A moment hierarchy for spins 1 on a polyhedron of 3 triangles and 9 pentagons

All 17 sites have spin s = 1. H = Σ J Sᵢ·Sⱼ over 27 bonds:
J = 1 on the path 1–2–…–17, 1–6, 1–10, 2–4, 3–11, 4–13, 5–15, 7–16, 8–10, 9–17, 12–17, 14–16
It has 1.3×10⁸ states and 6 site symmetries. Enclose its ground-state energy E₀.

Bounds are rounded outwards (lower ones down, upper ones up). Gaps and percentages come from the printed bounds.

Luttinger–Tisza. As a matrix, J + diag(μ) ⪰ 0 for μ = 2.34 on {1,5,7,11,13,17}, 1.93 on {2,3,8,9,14,15}, 2.15 on {4,10,16} and 2.39 on {6,12}. Then H + ½Σ μSᵢ² is a sum of squares, and E₀ ≥ −½Σ μ s(s+1) = −½(6×2.34×2 + 6×1.93×2 + 3×2.15×2 + 2×2.39×2) ≥ −36.850. With s² instead, unentangled states have ⟨H⟩ ≥ −18.425.

Or split H into solvable pieces and their symmetry images, and add up the minima. S(A) sums the spins on the sites A:
  S₁·S(2,6,10) ≥ −1×(3 + 1) = −4 [6 images]
  0.5 S(2,3,4)² ≥ 0; likewise S(8,9,10)² and S(14,15,16)²
Subtract the squares' s(s+1) terms, 4.5×2 = 9. So E₀ ≥ −6×4 − 9 = −33. Luttinger–Tisza's optimum would make S₁·S(2,6,10) ≈ −4.68, below its minimum.

Singlets on 2–4, 3–11, 5–6, 7–8, 9–10, 12–17, 13–14, 15–16 give E₀ ≤ −8×2 = −16.

Matrix-product states of spin 0 keeping 10, 30, 100 and 300 multiplets (9 s) certify E₀ ≤ −24.567, −25.199, −25.375 and −25.390. From below, minimize ⟨H⟩ over moments that obey ⟨O†O⟩ ≥ 0 for O in a growing span of operators, and two commutator conditions that any ground state meets. Quadratics are Sᵢ·Sⱼ, Sᵢ×Sⱼ and the symmetric traceless tensors SᵢᵃSⱼᵇ (also with i = j). Gaps are relative to the best trial energy, −25.390:
  the identity and the 17 spins, which is Luttinger–Tisza with the best μ (25 moments, <0.1 s): E₀ ≥ −36.788, gap 45%
  + quadratics on the 27 bonds (278 moments, 0.1 s): E₀ ≥ −27.608, gap 8.7%
  + quadratics on 78 pairs within distance 2 (1205 moments, 2 s): E₀ ≥ −27.328, gap 7.6%
  + quadratics on all 136 pairs (1598 moments, 7 s): E₀ ≥ −26.877, gap 5.9%
  + ⟨[H, Sᵢ·Sⱼ×Sₖ]⟩ = 0 (1598 moments, 8 s): E₀ ≥ −26.834, gap 5.7%
  + ⟨[O†, [H, O]]⟩ ≥ 0 (1598 moments, 28 s): E₀ ≥ −26.601, gap 4.8%
  + Sᵢ(Sⱼ·Sₖ) and Sᵢ·Sⱼ×Sₖ on connected sites (5445 moments, 98 s): E₀ ≥ −26.025, gap 2.5%
So −1.5309 ≤ E₀/17 ≤ −1.4935. Entanglement gains at least −18.425 + 25.39 = 6.965, and the enclosure's width, 0.635, is 9.1% of that.

The quadratics gain 9.911 in reaching −26.877. That bound falls to −27.731 (9% of the gain lost) without Sᵢ·Sⱼ, falls to −32.081 (53% of the gain lost) without Sᵢ×Sⱼ and falls to −26.989 (1% of the gain lost) without the tensors.

Uncertified mean ⟨Sᵢ·Sⱼ⟩ in the last relaxation (trial state in brackets), for 51 of the 136 pairs:
  distance 1: −1.288 (−1.269) on 6 pairs like 1–2, −1.080 (−1.073) on 6 pairs like 1–6, −0.919 (−0.862) on 6 pairs like 1–10, −0.793 (−0.800) on 3 pairs like 2–3, −0.654 (−0.627) on 6 pairs like 2–4
  distance 2: 0.328 (0.415) on 6 pairs like 1–3, 0.259 (0.218) on 6 pairs like 1–4
  distance 3: 0.279 (0.454) on 6 pairs like 1–12
  distance 4: 0.394 (0.491) on 6 pairs like 1–14
The pieces' gap of 30% arises as the trial state's unrounded correlations give S₁·S(2,6,10) ≈ −3.20 against −4 and 0.5 S(2,3,4)² ≈ 0.94 against 0.

With ⟨H⟩ at most the trial energy, quadratics and commutators certify that in any ground state ⟨Sᵢ·Sⱼ⟩, averaged over the 6 pairs like 2–4, is in [−1.16, −0.06], out of [−2, 1]. Likewise S(S+1) ≤ 8.3, so the total spin is at most 2.